Free energy of a five-colour vertex model on the square lattice

Each edge of the infinite square lattice has one of the colours a, b, c, d, e. Counting the distinct colours on its four edges, a vertex has Boltzmann weight 1 with two colours or three colours; 2 with four colours; and is otherwise forbidden. Bound κ = lim Z^(1/N), where Z sums these weights on a rectangle of N vertices, with the outgoing edges free. The free energy per vertex is −kT ln κ.

Bounds are rounded outwards (lower ones down, upper ones up), and the gaps between them come from the printed numbers.

Let λₙ and μₙ be the growth factors of Z per row on an open strip and on a cylinder, with rows of n vertices. Building Z column by column instead uses a matrix S that is symmetric, because the weights are mirror symmetric. Rayleigh's principle for S, with half of a strip as trial vector, gives κ^(n−m) ≥ λₙ/λₘ for even m < n, and tr Sⁿ gives κⁿ ≤ μₙ for even n (Calkin–Wilf).

Each growth factor is the top eigenvalue of a transfer matrix T, in which a row stands for the n edges that lead to the next. Rows equivalent under spatial symmetry or any permutation of the states form one class. Entry (i, j) sums the weights of all rows of class j that can follow one of class i. Rows that are forbidden, or that nothing can follow, are left out.

With no vertices a row is one free edge, so λ₀ = 5.
Strip of 1, on a alone: λ₁ = 148.
Strip of 2, on aa, ab: T = [904 3516; 879 3492], so λ₂ = 2198 + 50√1906 ≈ 4380.9.
Cylinder of 2, joined both ways round, on aa, ab: T = [196 708; 177 702], so μ₂ = 449 + 5√7573 ≈ 884.11.
Strip of 3, on aaa, aab, aba, abc: T = [5580 42872 21036 62520; 5359 42224 20660 62295; 5259 41320 20760 61680; 5210 41530 20560 61817] maps (2, 2, 2, 2) to (264016, 261076, 258038, 258234), so 258038/2 ≤ λ₃ ≤ 264016/2. Numerically, λ₃ ≈ 129677.
Cylinder of 3, on aaa, aab, abc: T = [1140 12876 12600; 1073 12532 12414; 1050 12414 12306] maps (2, 2, 2) to (53232, 52038, 51540), so 51540/2 ≤ μ₃ ≤ 53232/2. Numerically, μ₃ ≈ 25925.

Each eigenvalue lies between a Rayleigh quotient and the largest ratio (Tv)ᵢ/vᵢ of a positive vector (Collatz–Wielandt), and what follows uses those enclosures unrounded, or the exact values. The table takes the best m, and gives the least gap so far in ln κ over the estimated entropy, Δ ≈ 3.16 per vertex. The times at n = 3 and 5 include finding μₙ.
n | m | κ ≥ | κ ≤ | gap/Δ | time
1 | 0 | 29.6000 | – | – | <0.01 s
2 | 0 | 29.6002 | 29.7341 | 0.14% | <0.01 s
3 | 2 | 29.6005 | – | 0.14% | 0.02 s
4 | 2 | 29.60059 | 29.60076 | 0.00018% | 0.07 s
5 | 4 | 29.60059 | – | 0.00018% | 0.4 s
6 | 4 | 29.60059666 | 29.60059691 | 2.7×10⁻⁷% | 2 s

Parity matters here: μ₃^(1/3) = 29.5963 is below κ.

Altogether 3.3877945185 ≤ ln κ ≤ 3.3877945271. With all weights raised to the powers 1 ∓ 0.0002, μ₆ gives κ ≤ 29.59926567 and κ ≤ 29.60192833. As ln κ is convex in that power, chords to κ ≥ 29.60059666 bound its slope, the mean log weight per vertex: 0.22482 ≤ ⟨ln w⟩ ≤ 0.22494. So the entropy has 3.16285 ≤ ln κ − ⟨ln w⟩ ≤ 3.16298.